Squares of differential operators for a quartic dispersion

(a) On the line, with p = −i d/dx, let H = p⁴ + (1/2)px²p + 2x². Enclose E₀, the infimum of ⟨H⟩.
(b) As in (a), with H = p⁴ + px²p + 2x².
(c) As in (a), with H = p⁴ + 3px²p + 2x².

Bounds are rounded outwards (lower ones down, upper ones up). Gaps and percentages come from the rounded numbers as printed.

(a) H is real, so take ψ real. Products are reduced by parts: ∫fψψ′ = −½∫f′ψ², ∫fψ′ψ″ = −½∫f′ψ′² and ∫fψψ″ = ∫(½f″ψ² − fψ′²).

The squares
  ‖ψ″ + (1/2)ψ‖² = ⟨p⁴ − p² + 1/4⟩
  (1/2)‖xψ′‖² = ⟨(1/2)px²p⟩
  ‖ψ′ + (7/5)xψ‖² = ⟨p² + (49/25)x² − 7/5⟩
  (1/25)‖xψ‖² = ⟨(1/25)x²⟩
add up to ⟨H − 23/20⟩, so E₀ ≥ 23/20 = 1.15.

Mixing xψ′ into the squares does better:
  ‖ψ″ + (11/16)xψ′ + (7/8)ψ‖² = ⟨p⁴ + (121/256)px²p − (39/16)p² + 21/128⟩
  (7/256)‖xψ′ + (6/7)ψ‖² = ⟨(7/256)px²p − 3/896⟩
  (39/16)‖ψ′ + (35/39)xψ‖² = ⟨(39/16)p² + (1225/624)x² − 35/16⟩
  (23/624)‖xψ‖² = ⟨(23/624)x²⟩
These add up to ⟨H − 227/112⟩, so E₀ ≥ 227/112 > 2.026.

The state e^(−2x²/5) has ⟨p⁴⟩ = 12/25, ⟨px²p⟩ = 3/4 and ⟨x²⟩ = 5/8, so E₀ ≤ 12/25 + 3/8 + 5/4 = 421/200 = 2.105.

So 2.026 ≤ E₀ ≤ 2.105, a gap of 4.3% of the height above the least value of H's Weyl symbol (1.84). Numerically (uncertified) E₀ ≈ 2.0887. On the same scale the lower bounds 1.150 and 2.026 miss it by 51% and 3.4%, and the upper by 0.89%.

(b) The squares
  ‖ψ″ + (1/2)ψ‖² = ⟨p⁴ − p² + 1/4⟩
  ‖xψ′‖² = ⟨px²p⟩
  ‖ψ′ + (7/5)xψ‖² = ⟨p² + (49/25)x² − 7/5⟩
  (1/25)‖xψ‖² = ⟨(1/25)x²⟩
add up to ⟨H − 23/20⟩, so E₀ ≥ 23/20 = 1.15.

Mixing xψ′ into the squares does better:
  ‖ψ″ + xψ′ + ψ‖² = ⟨p⁴ + px²p − 3p²⟩
  3‖ψ′ + (4/5)xψ‖² = ⟨3p² + (48/25)x² − 12/5⟩
  (2/25)‖xψ‖² = ⟨(2/25)x²⟩
These add up to ⟨H − 12/5⟩, so E₀ ≥ 12/5 = 2.4.

The state e^(−2x²/5) has ⟨p⁴⟩ = 12/25, ⟨px²p⟩ = 3/4 and ⟨x²⟩ = 5/8, so E₀ ≤ 12/25 + 3/4 + 5/4 = 62/25 = 2.48.

So 2.400 ≤ E₀ ≤ 2.480, a gap of 4.1% of the height above the least value of H's Weyl symbol (1.96). Numerically (uncertified) E₀ ≈ 2.4647. On the same scale the lower bounds 1.150 and 2.400 miss it by 67% and 3.3%, and the upper by 0.78%.

(c) The squares
  ‖ψ″ + (1/2)ψ‖² = ⟨p⁴ − p² + 1/4⟩
  3‖xψ′‖² = ⟨3px²p⟩
  ‖ψ′ + (11/8)xψ‖² = ⟨p² + (121/64)x² − 11/8⟩
  (7/64)‖xψ‖² = ⟨(7/64)x²⟩
add up to ⟨H − 9/8⟩, so E₀ ≥ 9/8 > 1.12.

Mixing xψ′ into the squares does better:
  ‖ψ″ + (17/10)xψ′ + (6/5)ψ‖² = ⟨p⁴ + (289/100)px²p − (41/10)p² − 3/5⟩
  (11/100)‖xψ′ + (6/11)ψ‖² = ⟨(11/100)px²p − 3/110⟩
  (41/10)‖ψ′ + (57/82)xψ‖² = ⟨(41/10)p² + (3249/1640)x² − 57/20⟩
  (31/1640)‖xψ‖² = ⟨(31/1640)x²⟩
These add up to ⟨H − 153/44⟩, so E₀ ≥ 153/44 > 3.47.

The state e^(−x²/2) has ⟨p⁴⟩ = 3/4, ⟨px²p⟩ = 3/4 and ⟨x²⟩ = 1/2, so E₀ ≤ 3/4 + 9/4 + 1 = 4.

So 3.47 ≤ E₀ ≤ 4.00, a gap of 23% of the height above the least value of H's Weyl symbol (2.32). Numerically (uncertified) E₀ ≈ 3.821. On the same scale the lower bounds 1.12 and 3.47 miss it by 116% and 15%, and the upper by 7.7%.